Flux 0 or π in the t–J model on the zigzag ladder

Spin-½ electrons move on an infinite one-dimensional lattice, and the operators c are projected so that no site is doubly occupied. The bonds are of two types:
  α (first neighbours): j–(j+1)
  β (second neighbours): j–(j+2)
Each site has four bonds.

  H = Σ_bonds [−t T_ij + J(S_i·S_j − (1/4) n_i n_j)],

with T_ij = Σ_σ (c†_iσ c_jσ + h.c.), n_i = n_i↑ + n_i↓ and S_i the spin at i. Here t = 1 and J = 0.3. In a second model t has the opposite sign on j–(j+1) and j–(j+2), in every cell. Which has the lower ground-state energy per site e, at n = 1/4, 1/3, 1/2, 2/3 and 3/4 electrons per site?

Bounds are rounded outwards (lower ones down, upper ones up), and a tiny safety margin can shift even round values. Gaps come from the printed numbers.

Only the product of signs around a ring matters. The mean diagonal element of the k-th power of the matrix −t_ij sums closed walks of k steps. For k = 2 to 5 it is 4, −6, 36 and −100 in the first model, and 4, 6, 36 and 100 in the second, so rings of three sites tell them apart.

Lower bounds come from Anderson's argument. In a symmetry-averaged state equivalent terms have equal means, so one cell of H − μ Σ n_i has the same mean as any cluster operator h with the same total coefficient for each type of term. That mean is at least the lowest level of h over all particle numbers. In the second model the symmetries may change signs of c, so within a type a hopping on a reversed bond counts with a minus sign. The coefficients are optimized on the sites 0 1 2 3 4, and then on 0 1 2 3 4 5 6 7 8 9, there with T_ij and S_i·S_j allowed on further pairs, in 9 s a point. Upper bounds are from matrix-product states of bond dimension up to 56. The gap between the two is given relative to the energy that the upper bound gains over uncorrelated sites, filled at random.

For the first model at n = 1/2, with sites numbered from 1 as listed, the coefficients on five sites, at μ = 0.43, round to
  h = −0.1(T_12 + T_45)/2 − 0.9(T_23 + T_34)/2 − 0.93(T_13 + T_35)/2 − 0.07 T_24 − 0.15(S_1·S_2 + S_4·S_5)/2 + 0.45(S_2·S_3 + S_3·S_4)/2 + 0.35(S_1·S_3 + S_3·S_5)/2 − 0.05 S_2·S_4 + 0.085(n_1 n_2 + n_4 n_5)/2 − 0.16(n_2 n_3 + n_3 n_4)/2 − 0.035(n_1 n_3 + n_3 n_5)/2 − 0.04 n_2 n_4 − 0.27(n_1 + n_5)/2 − 0.29(n_2 + n_4)/2 + 0.13 n_3.
With 0, 1, 2, … electrons the lowest levels are about 0.00, −0.98, −1.456, −1.457, −1.451, −0.93. The proved minimum gives e ≥ −1.4566 + 0.43 × 0.5 = −1.2416. A separate certificate, not shown, has less rounded coefficients, and its own minimum over all particle numbers gives −1.2411.

For the second, the coefficients on five sites, at μ = −0.36, round to
  h = 0.34(T_12 + T_45)/2 + 0.66(T_23 + T_34)/2 + 0.72(T_13 + T_35)/2 + 0.28 T_24 − 0.1(S_1·S_2 + S_4·S_5)/2 + 0.4(S_2·S_3 + S_3·S_4)/2 + 0.37(S_1·S_3 + S_3·S_5)/2 − 0.07 S_2·S_4 − 0.13(n_1 n_2 + n_4 n_5)/2 + 0.055(n_2 n_3 + n_3 n_4)/2 + 0.165(n_1 n_3 + n_3 n_5)/2 − 0.24 n_2 n_4 − 0.02(n_1 + n_5)/2 + 0.33(n_2 + n_4)/2 + 0.05 n_3.
The levels are about 0.00, −0.54, −0.761, −0.762, −0.761, −0.12. The proved minimum gives e ≥ −0.7624 − 0.36 × 0.5 = −0.9424. A separate certificate with less rounded coefficients gives −0.9405.

The table's other lower bounds, including all those on 10 sites, come from separate certificates that are not shown. Unless stated otherwise, what follows uses the better lower bound in each row.
n | model | lower bound, 5 sites | lower bound, 10 sites | upper bound | uncorrelated sites | gap
1/4 | first | −0.9224 | −0.8624 | −0.8356 | −0.0094 | 3.2%
1/4 | second | −0.5626 | −0.5370 | −0.5162 | −0.0094 | 4.1%
1/3 | first | −1.1156 | −1.0248 | −0.9925 | −0.0167 | 3.3%
1/3 | second | −0.7501 | −0.6757 | −0.6484 | −0.0167 | 4.3%
1/2 | first | −1.2411 | −1.1407 | −1.1046 | −0.0375 | 3.4%
1/2 | second | −0.9405 | −0.8517 | −0.8166 | −0.0375 | 4.5%
2/3 | first | −1.0988 | −1.0178 | −0.9859 | −0.0667 | 3.5%
2/3 | second | −0.9553 | −0.8819 | −0.8517 | −0.0667 | 3.8%
3/4 | first | −0.9634 | −0.8858 | −0.8584 | −0.0844 | 3.5%
3/4 | second | −0.9169 | −0.8306 | −0.8051 | −0.0844 | 3.5%

The second energy minus the first lies, at
  n = 1/4: between −0.5370 + 0.8356 = 0.2986 and −0.5162 + 0.8624 = 0.3462, so the first model is lower.
  n = 1/3: between −0.6757 + 0.9925 = 0.3168 and −0.6484 + 1.0248 = 0.3764, so the first model is lower.
  n = 1/2: between −0.8517 + 1.1046 = 0.2529 and −0.8166 + 1.1407 = 0.3241, so the first model is lower.
  n = 2/3: between −0.8819 + 0.9859 = 0.104 and −0.8517 + 1.0178 = 0.1661, so the first model is lower.
  n = 3/4: between −0.8306 + 0.8584 = 0.0278 and −0.8051 + 0.8858 = 0.0807, so the first model is lower.
The 5-site bounds already decide n = 1/4, 1/3, 1/2 and 2/3.